Counting the levels of a sum of two powers

In the continuum in three dimensions, H = −∇² + V(r) (ħ = 1, mass ½), with V(r) = r³ + 0.2√r. For E = 30, 20 and 13, limit the number N(ℓ) of levels below E with angular momentum ℓ, and the total Σ(2ℓ + 1)N(ℓ).

Limits and their constants are rounded outwards to the digits shown (lower ones down, upper ones up), before being turned into whole counts. The tables' limits and the percentages come from the printed numbers.

In t = ln r, N(ℓ) counts the levels of −d²/dt² − q below −λ², where λ = ℓ + ½ and q = r²(E − V). At E = 30, q = 30r² − 0.2r^(5/2) − r⁵, which peaks at r ≈ 2.3 and vanishes at 3.10. As q ≤ 92.77 ≤ 10.5², only ℓ ≤ 9 can count (Hardy). Each nodal interval needs its own share of ∫q₊^p dt, where q₊ = max(q, 0) (Bargmann for p = 1, otherwise Glaser–Martin–Grosse–Thirring):
∫q₊ dt ≈ 85.539, times 1/2, gives N ≤ 42.77/λ
∫q₊² dt ≈ 5220.3, times 3/16, gives N ≤ 978.9/λ³
∫q₊⁴ dt ≈ 3.0568×10⁷, times 945/8192, gives N ≤ 3527000/λ⁷
∫√q₊ dt ≈ 14.214, times 2/π, gives N ≤ 9.05, as V is monotonic (Calogero–Cohn)
Solvable wells in t, with y ∝ r^b, give both limits. Morse's c + A(2y − y²) has ⌈(√A − √(λ² − c))/|b| − ½⌉ levels. A negative count means none. Interval arithmetic proves:
(a) Aimed at ℓ = 0, y = (r/2.3)^(5/2) allows q ≥ 92(2y − y²), so N ≥ ⌈3.336 − 2λ/5⌉.
(b) Aimed at ℓ = 0, y = (r/2.3)² allows q ≤ 94(2y − y²), so N ≤ ⌈4.348 − λ/2⌉.
The table has the three integral limits that depend on λ, which are to be rounded down, and the lettered ones, which are to be rounded up. Then come the range that all the limits prove, Calogero and Cohn's included, and the true N from a validated node count.
ℓ | p=1 | p=2 | p=4 | (a) | (b) | proved | N
0 | 85.6 | 7840 | 452000000 | 3.13 | 4.10 | 4–5 | 4
1 | 28.6 | 291 | 207000 | 2.73 | 3.60 | 3–4 | 4
2 | 17.2 | 62.7 | 5780 | 2.33 | 3.10 | 3–4 | 3
3 | 12.3 | 22.9 | 549 | 1.93 | 2.60 | 2–3 | 3
4 | 9.51 | 10.8 | 94.4 | 1.53 | 2.10 | 2–3 | 2
5 | 7.78 | 5.89 | 23.2 | 1.13 | 1.60 | 2 | 2
6 | 6.58 | 3.57 | 7.20 | 0.73 | 1.10 | 1–2 | 1
7 | 5.71 | 2.33 | 2.65 | 0.33 | 0.60 | 1 | 1
8 | 5.04 | 1.60 | 1.11 | −0.07 | 0.10 | 0–1 | 1
9 | 4.51 | 1.15 | 0.51 | −0.47 | −0.40 | 0 | 0
The total, 137, is bracketed by 4 + 9 + 15 + 14 + 18 + 22 + 13 + 15 = 110 and 5 + 12 + 20 + 21 + 27 + 22 + 26 + 15 + 17 = 165. For ℓ ≤ 9, Bargmann alone allows 810, and all the integrals 366. Numerically, as λ rises from ½, N drops at λ ≈ 2.08, 4.17, 6.32 and 8.52. These have Σλ ≈ 21.09 and Σλ³ ≈ 952.4, which are 49% and 97% of their Lieb–Thirring limits, 42.77 and 978.9.

At E = 20, q = 20r² − 0.2r^(5/2) − r⁵, which peaks at r ≈ 2.0 and vanishes at 2.70. As q ≤ 46.88 ≤ 7.5², only ℓ ≤ 6 can count. The integrals are about 43.244, 1333.6, 1993824 and 10.108, so N ≤ 21.63/λ, 250.1/λ³, 230100/λ⁷ and 6.44.
(a) Aimed at ℓ = 0, y = (r/2)^(5/2) allows q ≥ −0.17 + 47(2y − y²), so N ≥ ⌈2.242 − 2√(λ² + 0.17)/5⌉.
(b) Aimed at ℓ = 0, y = (r/2)² allows q ≤ 47(2y − y²), so N ≤ ⌈2.928 − λ/2⌉.
ℓ | p=1 | p=2 | p=4 | (a) | (b) | proved | N
0 | 43.3 | 2010 | 29500000 | 1.98 | 2.68 | 2–3 | 3
1 | 14.5 | 74.2 | 13500 | 1.61 | 2.18 | 2–3 | 2
2 | 8.66 | 16.1 | 377 | 1.22 | 1.68 | 2 | 2
3 | 6.18 | 5.84 | 35.8 | 0.83 | 1.18 | 1–2 | 2
4 | 4.81 | 2.75 | 6.16 | 0.43 | 0.68 | 1 | 1
5 | 3.94 | 1.51 | 1.52 | 0.03 | 0.18 | 1 | 1
6 | 3.33 | 0.92 | 0.47 | −0.37 | −0.32 | 0 | 0
The total, 53, is bracketed by 2 + 6 + 10 + 7 + 9 + 11 = 45 and 3 + 9 + 10 + 14 + 9 + 11 = 56.

At E = 13, q = 13r² − 0.2r^(5/2) − r⁵, which peaks at r ≈ 1.7 and vanishes at 2.33. As q ≤ 22.63 ≤ 5.5², only ℓ ≤ 4 can count. The integrals are about 20.891, 310.99, 108358 and 7.0280, so N ≤ 10.45/λ, 58.32/λ³, 12500/λ⁷ and 4.48.
(a) Aimed at ℓ = 0, y = (r/1.7)^(5/2) allows q ≥ 22(2y − y²), so N ≥ ⌈1.376 − 2λ/5⌉.
(b) Aimed at ℓ = 0, y = (r/1.7)² allows q ≤ 23(2y − y²), so N ≤ ⌈1.898 − λ/2⌉.
ℓ | p=1 | p=2 | p=4 | (a) | (b) | proved | N
0 | 20.9 | 467 | 1600000 | 1.17 | 1.65 | 2 | 2
1 | 6.97 | 17.3 | 732 | 0.77 | 1.15 | 1–2 | 2
2 | 4.18 | 3.74 | 20.5 | 0.37 | 0.65 | 1 | 1
3 | 2.99 | 1.37 | 1.95 | −0.03 | 0.15 | 0–1 | 1
4 | 2.33 | 0.64 | 0.34 | −0.43 | −0.35 | 0 | 0
The total, 20, is bracketed by 2 + 3 + 5 = 10 and 2 + 6 + 5 + 7 = 20.